Size consistency of a 2-RDM bound: 2 electrons in 3 orbitals of silylacetylene with its C1–C2 bond stretched to 1.70 Å, far from a copy

A. Silylacetylene (C₂H₄Si, SMILES C#C[SiH3], with its heavy atoms numbered from the left), with its C1–C2 bond stretched from 1.20 to 1.70 Å. We keep 2 electrons in 3 localized RHF/def2-SVP orbitals, and freeze the other 28. Filled in the mean field: 1 = π(C1–C2). Empty: 2 = π*(C1–C2), 3 = σ*(C1–C2).

B is a copy of A, with orbitals 4, 5 and 6.

H = Σ h_pq E_pq + ½ Σ (pq|rs)(E_pq E_rs − δ_qr E_ps), where E_pq = a_p†a_q + b_p†b_q, and a and b annihilate up and down electrons. Our bounds are for this finite model, defined by these rounded integrals, with h_pq = h_qp, (pq|rs) = (qp|rs) = (rs|pq) and all others zero. All energies are in millihartree.
h11 = −729, h22 = −572, h33 = −429, h44 = −729, h55 = −572, h66 = −429, h12 = 9, h45 = 9
(11|11) = 397, (11|22) = 422, (11|33) = 453, (22|22) = 469, (22|33) = 494, (33|33) = 653, (44|44) = 397, (44|55) = 422, (44|66) = 453, (55|55) = 469, (55|66) = 494, (66|66) = 653
(12|12) = 147, (13|13) = 26, (23|23) = 40, (45|45) = 147, (46|46) = 26, (56|56) = 40
(11|12) = −9, (22|12) = 4, (33|12) = −15, (44|45) = −9, (55|45) = 4, (66|45) = −15
(13|23) = −1, (46|56) = −1

A and B are so far apart that they don't interact, but we treat them as one system, with one electron removed, so N = 3. Does the error of a lower bound add over the two, and how cheaply can we bound the energy E of the lowest doublet to within 1, using no density matrix that covers a whole molecule? The variational 2-RDM (two-electron reduced density matrix) lower bound, or bootstrap, is a semidefinite program. Its unknowns are the one- and two-body moments (expectation values), and it minimizes ⟨H⟩ under conditions that the true state meets. The moments that it finds, the minimizer, need not be those of any state. They can be taken real, and averaged over spin rotations, the changes of orbitals' signs that leave H unchanged and a common phase of A's orbitals. For an open shell, averaging over rotations makes the program smaller but the bound weaker. We start with the sum rules ⟨N⟩ = 3, ⟨E_pq N⟩ = 3⟨E_pq⟩ and ⟨S²⟩ = ¾, and with ⟨O†O⟩ ≥ 0 for every O that removes two electrons (the P condition), adds two (Q) or moves one (G). At each step we try further conditions, going on to larger ones, up to a limit, if none gains much. We shortlist them by their results, and from that list keep the cheapest that meets the target, or else the cheapest that gains at least half as much as the best.

For orbital 1, say, α1 = a1†a1, β1 = b1†b1, α1′ = 1 − α1, n1 = E11, q1 = n1 − 1, S1 is its spin, and s1 and d1 project on single and double occupation. A configuration lists the number of electrons in each orbital. The upper bound comes from a trial state, here an equal mixture of the two degenerate lowest doublet eigenvectors, at −1840.37. Its main configurations, with their weights rounded down, are 200100 44.7%, 100200 44.7%, 020100 5.0%, 100020 5.0%, 010200 0.14%, 200010 0.14%. Numbers are computed in floating point unless they are called proved. Proved bounds are rounded outwards. Unproved energies and gains can be off by 1 in their last digit, as we round them so that they add up. Working uses the printed numbers, an expectation value given without working uses the unrounded moments, and a 0 may be a small number rounded.

The best way to share the electrons is A with 1 electron and spin ½, at −729.514, and B with 2 electrons and spin 0, at −1110.852, or the reverse. On each alone, P, Q and G leave gaps of 0.00 and 0.00, which add up to 0.00. H has no terms that link A and B, so equally good minimizers can differ in the moments that do, and a difference or violation there may cost no energy.

Step 1. P, Q and G give −1896.59, which leaves a gap of 56.22. We show a few of the moments, rounded, in units of 10⁻³. We mostly pick ones that differ a lot from the trial state's, or that a test below depends on.
moment | meaning | trial state | minimizer
s1 | π(C1–C2) of A singly occupied | 498 | 658
s4 | π(C1–C2) of B singly occupied | 498 | 658
q1n2 | excess electrons in π(C1–C2) of A times electrons in π*(C1–C2) of A | −103 | −200
q4n5 | excess electrons in π(C1–C2) of B times electrons in π*(C1–C2) of B | −103 | −200
S1·S4 | spin correlation of π(C1–C2) of A and π(C1–C2) of B | 0 | −116
E32² | a pair from π*(C1–C2) of A to σ*(C1–C2) of A | 4 | 3
E65² | a pair from π*(C1–C2) of B to σ*(C1–C2) of B | 4 | 3

From the trial state to the minimizer, A's mean number of electrons goes 1.5000 → 1.5000, its variance 0.2500 → 0.0011 and its squared spin 0.3750 → 0.5617. A's energy changes by −28.11, and B's by −28.11.

At each step we separately build a bound on each molecule's own energy, and may reserve a numbered test for one of them, even if other kinds of test promise more. To find the other numbered tests, we scan thousands of simple inequalities at the minimizer, and pick a few that it breaks, favouring short ones with a large estimated gain.

(1) An odd number of electrons in π*(C1–C2) of B and σ*(C1–C2) of B leaves a net spin. With Y = 2 q4 + n5 + n6 − 1 and T = S5 − S6, Y + 2Tz is odd, so its square is at least 1, and averaging over rotations gives 3Y² + 4T² ≥ 3.
⟨Y²⟩ = ⟨5 − 4 q4 − n5 − n6 − 4 s4 + 2 d5 + 2 d6 + 4 q4n5 + 4 q4n6 + 2 n5n6⟩ = 5000 − 4(300) − 200 − 0 − 4(658) + 2(55) + 2(0) + 4(−200) + 4(0) + 2(0) = 278
⟨T²⟩ = ⟨¾ s5 + ¾ s6 − 2 S5·S6⟩ = ¾(91) + ¾(0) − 2(0) ≈ 68
⟨3Y² + 4T² − 3⟩ = 3(278) + 4(68) − 3000 = −1894, which is impossible. The trial state gives 19.5.

Erdahl's T1 condition is ⟨O†O + OO†⟩ ≥ 0 for any sum O of products of three annihilators. The three-body terms cancel.
(2) This tests a diagonal element of T1 on π(C1–C2) of A and π*(C1–C2) of A, with u = a1b1a2, writing (u,v) for ⟨u†v + vu†⟩.
(u,u) = ⟨α1β1α2 + α1′β1′α2′⟩ = ⟨½ − ½ q1 − ½ s1 + ½ q1n2⟩ = 500 − ½(300) − ½(658) + ½(−200) = −79, which is impossible. The trial state gives 0.9.

(3) Let F be the part of H on molecule B.
Diagonalizing it for each number of electrons and spin that can occur there, and rounding down to eighths, shows that F is at least: (0, 0) 0, (1, ½) −729.625, (2, 0) −1110.875, (2, 1) −1026, (3, ½) −936.75, (3, 3/2) −574, (4, 0) −344.25, (4, 1) −31.5, (5, ½) 1057, (6, 0) 3109.
With X = n4 + n5 + n6 − 2, it follows that F ≥ L = −1110.875 − 381 X. This is a subsystem constraint.
As plain numbers, the minimizer has ⟨F⟩ = −948.29 and ⟨X⟩ = −0.5, so ⟨F − L⟩ = −948.29 + 1110.875 + 381(−0.5) = −27.915, which is impossible. The trial state gives 0.19.

Braces limit O to some orbitals. Three sets in braces give the orbitals for each of O's three factors. We can ask that a few orbitals have a positive reduced density matrix, with only the electron numbers and spins that the other orbitals can complete. Its higher moments are new unknowns, shared with any other condition on those orbitals.
A condition's cost is its number of Lagrange multipliers: one for an equation or inequality, and r(r + 1)/2 for each spin block with r rows, which makes 2034 for P, Q and G. Its least eigenvalue is that of its matrix at the current minimizer, in the moments' units, with a row for each distinct product of operators. Its gain is the rise in the bound when we add it and solve again. A density matrix has a row for each allowed state. Higher moments are chosen to make the least eigenvalue as large as possible, even where kept conditions share them.
We usually include T1 or T2 on one whole molecule, drawn at random. To search for good orbitals for another condition, we estimate the gains of many choices, solve with up to three of the most promising, and list the best. Other candidates may just take the orbitals of a numbered test. In all we solve with 11 conditions, and list 9.
condition | cost | least eigenvalue | gain
(1) alone | 1 | – | 25.21
T1 on {1}{1}{2} | 1 | −79 | 24.64
(3) alone | 1 | – | 27.88
T1 on {1,2} | 3 | −79 | 24.82
T1 on {4,5,6} | 37 | −79 | 24.85
T1 on {1,2,5} | 37 | −79 | 24.82
(1) for every choice of orbitals | 60 | – | 45.02
density matrices of {1,2,4}, {1,4,5} and {2,4,5} | 210 | −16 | 47.77
T1 on {1,2,4,5} | 220 | −79 | 46.67
We keep (3) alone, and the gap falls to 28.34.

Step 2.
moment | meaning | trial state | minimizer
s1 | π(C1–C2) of A singly occupied | 498 | 644
s4 | π(C1–C2) of B singly occupied | 498 | 659
q1n2 | excess electrons in π(C1–C2) of A times electrons in π*(C1–C2) of A | −103 | −206
S1·S4 | spin correlation of π(C1–C2) of A and π(C1–C2) of B | 0 | −95
E64² | a pair from π(C1–C2) of B to σ*(C1–C2) of B | −12 | −16

A's mean number of electrons goes 1.5000 → 1.5158, its variance 0.2500 → 0.0009 and its squared spin 0.3750 → 0.5498. A's energy changes by −34.18, and B's by +5.84.

(4) This tests a diagonal element of T1 on π(C1–C2) of B and π*(C1–C2) of B, with u = a4b4a5.
(u,u) = ⟨α4β4α5 + α4′β4′α5′⟩ = ⟨½ − ½ q4 − ½ s4 + ½ q4n5⟩ = 500 − ½(221) − ½(659) + ½(−185) = −32.5, which is impossible. The trial state gives 0.9.

(5) X = q1 + n2 + n3, the electrons in molecule A less 1, takes integer values, so X² ≥ X.
⟨X⟩ = ⟨q1 + n2 + n3⟩ = 310 + 206 + 0 = 516
⟨X²⟩ = ⟨1 + n2 + n3 − s1 + 2 d2 + 2 d3 + 2 q1n2 + 2 q1n3 + 2 n2n3⟩ = 1000 + 206 + 0 − 644 + 2(58) + 2(0) + 2(−206) + 2(0) + 2(0) = 266
⟨½X(X − 1)⟩ = ½(266) − ½(516) = −125, which is impossible. The trial state gives 0.

(6) An odd number of electrons in π*(C1–C2) of A and σ*(C1–C2) of A leaves a net spin. With Y = 2 q1 + n2 + n3 − 1 and T = S2 − S3, Y + 2Tz is odd, so 3Y² + 4T² ≥ 3.
⟨Y²⟩ = ⟨5 − 4 q1 − n2 − n3 − 4 s1 + 2 d2 + 2 d3 + 4 q1n2 + 4 q1n3 + 2 n2n3⟩ = 5000 − 4(310) − 206 − 0 − 4(644) + 2(58) + 2(0) + 4(−206) + 4(0) + 2(0) = 270
⟨T²⟩ = ⟨¾ s2 + ¾ s3 − 2 S2·S3⟩ = ¾(89) + ¾(0) − 2(0) ≈ 67
⟨3Y² + 4T² − 3⟩ = 3(270) + 4(67) − 3000 = −1922, which is impossible. The trial state gives 19.5.

Doublet or quartet limits O to that spin.
We solve with 11 conditions, and list 9.
condition | cost | least eigenvalue | gain
T1 on {1}{1}{2} | 1 | −80 | 22.02
doublet T1 on {1}{1}{2} | 1 | −80 | 22.02
(5) alone | 1 | – | 26.13
(6) alone | 1 | – | 22.04
(5) for every choice of orbitals | 20 | – | 26.13
(4) for every choice of orbitals | 30 | – | 22.02
T1 on {1,2,3} | 37 | −80 | 23.19
(6) for every choice of orbitals | 60 | – | 22.04
T1 on {1,2,4,5} | 220 | −80 | 23.15
We keep (5) alone, and the gap falls to 2.21.

Step 3. The unit is now 10⁻⁴.
moment | meaning | trial state | minimizer
d2 | π*(C1–C2) of A doubly occupied | 509 | 609
s4 | π(C1–C2) of B singly occupied | 4985 | 6162
S1·S2 | spin correlation of π(C1–C2) of A and π*(C1–C2) of A | −1 | 78
S1·S4 | spin correlation of π(C1–C2) of A and π(C1–C2) of B | 0 | −581
E21² | a pair from π(C1–C2) of A to π*(C1–C2) of A | −3023 | −3329

A's mean number of electrons goes 1.5000 → 1.5475, its variance 0.2500 → 0.2477 and its squared spin 0.3750 → 0.4022. A's energy changes by −20.10, and B's by +17.89.

(7) W = S2·S6 − 3 S1·S2 vanishes unless π*(C1–C2) of A has an unpaired electron. If only orbital 6 has one too, W ≥ −¾, and if only 1 has, W ≥ −¾. If both have, W is −½ in the quartet and ½ ± ½√13 in the doublets. So, rounding down, W ≥ −(11/8) s2.
⟨(11/8) s2 + S2·S6 − 3 S1·S2⟩ = (11/8)(13) + 0 − 3(78) ≈ −216, which is impossible. The trial state gives 26.7.

(8) Let F be the part of H on molecule A.
Diagonalizing it for each number of electrons and spin that can occur there shows that F is at least: (0, 0) 0, (1, ½) −729.625, (2, 0) −1110.875, (2, 1) −1026, (3, ½) −936.75, (3, 3/2) −574, (4, 0) −344.25, (4, 1) −31.5, (5, ½) 1057, (6, 0) 3109.
With X = n1 + n2 + n3 − 2 and T = S1 + S2 + S3, it follows that F ≥ L = −1110.875 − 143 X + 206 X² + 42 T².
As plain numbers, the minimizer has ⟨F⟩ = −940.28, ⟨X⟩ = −0.4525, ⟨X²⟩ = 0.4525 and ⟨T²⟩ = 0.4022, so ⟨F − L⟩ = −940.28 + 1110.875 + 143(−0.4525) − 206(0.4525) − 42(0.4022) ≈ −4.22, which is impossible. The trial state gives 0.44.

T2 is like T1, but for products of a creator followed by two annihilators.
We solve with 14 conditions, and list 9.
condition | cost | least eigenvalue | gain
(8) alone | 1 | – | 1.80
doublet T1 on {1,2} | 3 | −153 | 1.84
T1 on {1,2} | 3 | −153 | 1.84
quartet T1 on {1,2,3,4,5} | 55 | 269 | 0.00
density matrix of {1,2,6} | 70 | −36 | 1.87
(7) for every choice of orbitals | 120 | – | 1.16
T1 on {1,2,4,5} | 220 | −316 | 2.18
T2 on {1,2,3} | 423 | −101 | 1.87
quartet T2 on {1,2,5}†{1,4,5,6}{2,4,5,6} | 465 | −29 | 0.00
We keep (8) alone, and the gap falls to 0.41.

In place of our additions, the density matrices of {1,2,3} and {4,5,6} would treat each molecule exactly, cost 140 and leave 0.00. Since H conserves A's number of electrons, we could also fix it with further sum rules, and take the least of the bounds for all possible numbers. For those nearest the trial state's, P, Q and G alone then give −936.75 for 0, −1840.37 for 1, −1840.37 for 2 and −936.75 for 3.

T2′ extends T2 by letting each of its two squares add its own single annihilators, on any of the same orbitals, to O.
Our three additions cost 3, and meet the target. Leaving out each addition in turn would lose 1.81, 27.93 and 1.80. For comparison, P, Q and G would leave 9.35 with all of T1 at a cost of 2695, or 56.11 with all of T2′ at a cost of 30201.

For the member of the multiplet with Sz = S, which S₊ annihilates, instead of the average over rotations, P, Q and G alone would cost 5772 and leave an energy gap of 30.47.

For the conditions that we kept, the Lagrange multipliers write H as a constant plus terms with nonnegative expectation values (a sum-of-squares certificate, too long to print). Rounding them and the trial state, checking in exact arithmetic and rounding the result outwards proves −1840.78 ≤ E ≤ −1840.36.
Evaluating the certificate in the trial state shows where the remaining gap is, rounded so as to add up: 0.01 in Q, 0.01 in G, 0.19 in (3) and 0.20 in (8). The other conditions have under 0.01 each.